Exactly solvable pieces for the spin-2 Heisenberg model on the square-kagome lattice, J = (2/3, 1)

Spins 2 sit on the infinite square-kagome lattice (corner-sharing triangles around squares and octagons). Its 2D cell has six sites (A1, A2, B1 to B4), and B2(0,1) is B2 shifted by (0,1) cells. Each cell's twelve bonds form two symmetry classes:
class 1, J₁ = 2/3: A1–B1, A1–B2(0,1), A1–B3, A1–B4(0,1), A2–B1(−1,0), A2–B2(−1,0), A2–B3, A2–B4 (making a connected net)
class 2, J₂ = 1: B1–B2, B1–B3, B2–B4, B3–B4 (making squares)
H = Σ J Sᵢ·Sⱼ counts each bond once, with ħ = 1. Bound the ground-state energy per site, e.

Decimal bounds are rounded outwards (lower ones down, upper ones up). Gaps and percentages come from the printed numbers.

Let cₖ be the mean of ⟨S·S⟩ over class k. The classes have 4/3 and 2/3 bonds per site, so e = (8/9)c₁ + (2/3)c₂. An operator inequality on a small piece, averaged over its symmetry copies, constrains c₁ and c₂ in any state. Minimizing e under such constraints gives a lower bound. A piece's sites are numbered as listed, and a sum of spins shares its letter with its quantum number.

Single bonds allow −6 ≤ c₁, c₂ ≤ 4, so e ≥ −28/3, with the optimum c = (−6, −6).

Stars.
(a) On the four-arm star {A1, B1, B3, B2(0,1), B4(0,1)}, K = S₂+S₃+S₄+S₅ and T = S₁+K give S₁·K = (1/2)T(T+1) − (1/2)K(K+1) − 3, with minimum −18 at (K, T) = (8, 6) (next −16 at (7, 5), then −14 at (6, 4)). Its four bonds of class 1 give 4c₁ ≥ −18, which the last optimum's −24 violates.
(b) The four-arm star {B1, A1, B2, B3, A2(1,0)} has the levels of (a). Its bonds 1–2, 1–5 (class 1) and 1–3, 1–4 (class 2) give 2c₁ + 2c₂ ≥ −18, which the last optimum's −24 violates.
By (a) and (b), e = (1/18)(4c₁) + (1/3)(2c₁ + 2c₂) ≥ −1 − 6 = −7, now at c = (−9/2, −9/2).

Simplices.
(c) On the triangle {A1, B1, B3}, T = S₁+S₂+S₃ gives S₁·S₂ + S₁·S₃ + S₂·S₃ = (1/2)T(T+1) − 9, with minimum −9 at T = 0 (next −8 at 1, then −6 at 2). Its bonds 1–2, 1–3 (class 1) and 2–3 (class 2) give 2c₁ + c₂ ≥ −9, which the last optimum's −27/2 violates.
The new optimum also rests on a piece of an earlier kind.
(d) On the two-arm star {B1, B2, B3}, K = S₂+S₃ and T = S₁+K give S₁·K = (1/2)T(T+1) − (1/2)K(K+1) − 3, with minimum −10 at (K, T) = (4, 2) (next −8 at (3, 1), then −7 at (4, 3)). Its two bonds of class 2 give 2c₂ ≥ −10, which the last optimum's −9 satisfies.
By (d) and (c), e = (1/9)(2c₂) + (4/9)(2c₁ + c₂) ≥ −10/9 − 4 = −46/9, now at c = (−2, −5).

Complete multipartite pieces gain nothing, as c = (−2, −5) still satisfies the one inequality kept for these pieces: 4c₂ ≥ −20, from equal weights on the square {B1, B4, B2, B3} (opposite corners first).

Pieces with weighted inner bonds.
(e) On the tailed triangle {B1, B2, A1, B3}, K = S₃+S₄, L = S₂+K and T = S₁+L give 3S₁·L + 2S₃·S₄ = (3/2)T(T+1) − (3/2)L(L+1) + K(K+1) − 21, with minimum −36 at (K, L, T) = (2, 4, 2) and (3, 5, 3) (next −34 at (1, 3, 1) and (4, 6, 4)). Its bonds 1–3, 3–4 (class 1) and 1–2, 1–4 (class 2), counted with their weights, give 5c₁ + 6c₂ ≥ −36, which the last optimum's −40 violates.
(f) On the bow tie {B1, A1, B3, B2, A2(1,0)}, K = S₂+S₃, L = S₄+S₅, M = K+L and T = S₁+M give 3S₁·M + 2S₄·S₅ + 2S₂·S₃ = (3/2)T(T+1) − (3/2)M(M+1) + L(L+1) + K(K+1) − 33, with minimum −42 at (K, L, M, T) = (2, 2, 4, 2), (2, 3, 5, 3) and (3, 3, 6, 4) (next −40), up to swapping like groups of sites. Its bonds 1–2, 1–5, 2–3, 4–5 (class 1) and 1–3, 1–4 (class 2), counted with their weights, give 10c₁ + 6c₂ ≥ −42, which the last optimum's −50 violates.
By (e) and (f), e = (2/45)(5c₁ + 6c₂) + (1/15)(10c₁ + 6c₂) ≥ −8/5 − 14/5 = −22/5, now at c = (−6/5, −5).

Trial states give upper bounds.
Point the spins in a plane, with A1 at 0°, A2 at 0°, B1 at 110°, B2 at 250°, B3 at 250°, B4 at 110° in every cell. Then c₁ = 4cos 110° and c₂ = 4cos 140°, so e ≤ −3.2588.
Put B2 and B3 down and A1, A2, B1 and B4 up in every cell. Then 4 of 8 and 4 of 4 bonds are antiparallel, so c = (0, −4) and e ≤ −8/3 < −2.6666.
On each antiparallel bond, with i up and j down, now apply exp(−2iθ SˣᵢSʸⱼ), and write s = sin θ, u = cos θ. These gates commute, and a partner of spin S shortens a site's mean spin by u^(2S). Summing 2S over a site's partners gives m = 8 (A1, A2, B1, B4) and 16 (B2, B3). With g = uᵐ⁻¹, a gated bond's ⟨S·S⟩ is multiplied by gᵢgⱼ + s(gᵢ + gⱼ), and any other's by u^(2S) for each partner that its ends don't share:
  c₁ = 2u⁸ − 2u²² − 2su⁷ − 2su¹⁵
  c₂ = −4u²² − 4su⁷ − 4su¹⁵
At s = 0.1, c ≈ (−0.2481, −4.3385) and e ≤ −3.1128.
Or isolate the square {B1, B4, B2, B3}, repeated in every cell, and leave the other two spins unpolarized. Rotation-averaged ground states make all other bonds vanish. On {B1, B4, B2, B3}, K = S₁+S₂, L = S₃+S₄ and T = K+L give K·L = (1/2)T(T+1) − (1/2)L(L+1) − (1/2)K(K+1), with minimum −20 at (K, L, T) = (4, 4, 0). So e ≤ (−20)/6 = −10/3 < −3.3333.

Each row keeps the pieces above it, except in the last column. Gaps run from the exact fractions above to the −10/3 of the product of pieces, relative to its magnitude.
pieces added | inequalities kept for these pieces (the strongest for each left side) | e ≥ | gap | e ≥ from these and single bonds
single bonds | 4 | −9.3334 | 180% | −9.3334
stars | 5 | −7.0000 | 110% | −7.0000
simplices | 1 | −5.1112 | 53% | −5.3334
complete multipartite pieces | 1 | −5.1112 | 53% | −8.6667
pieces with weighted inner bonds | 31 | −4.4000 | 32% | −4.4000
The last column also rests on:
  for simplices, e = (2/9)c₂ + (4/9)(2c₁ + c₂) ≥ −4/3 − 4 = −16/3
  for complete multipartite pieces, e = (8/9)c₁ + (1/6)(4c₂) ≥ −16/3 − 10/3 = −26/3
Of the inequalities kept in all rows together, 31 aren't printed above, as no bound in the table needs them.

So −4.4000 ≤ e ≤ −3.3333. The product of pieces, with c = (0, −5), leaves slack 6 in (e) and 12 in (f). Multiplied by 2/45 and 1/15, that is 25% and 75% of the gap of 16/15. With e ≤ −10/3, single bonds and the lettered inequalities force −4.500 ≤ c₁ ≤ 0.000; −5.000 ≤ c₂ ≤ 1.000.

Varying J₁ alone also uses:
  8c₁ + 2c₂ ≥ −28, from weights 2 (1–2, 1–3, 1–4, 1–5) and 1 (2–3, 4–5) on the bow tie {A1, B1, B3, B2(0,1), B4(0,1)}
  12c₁ + 4c₂ ≥ −42, from weights 3 (1–2, 1–3, 1–4, 1–5) and 2 (2–3, 4–5) on the bow tie {A1, B1, B3, B2(0,1), B4(0,1)}
The bound is then a broken line:
J₁ | optimal c | e ≥
0 to 5/6 | (−6/5, −5) | −10/3 − (8/5)J₁
5/6 to 3/2 | (−21/8, −21/8) | −7/4 − (7/2)J₁
3/2 to 2 | (−7/2, 0) | −(14/3)J₁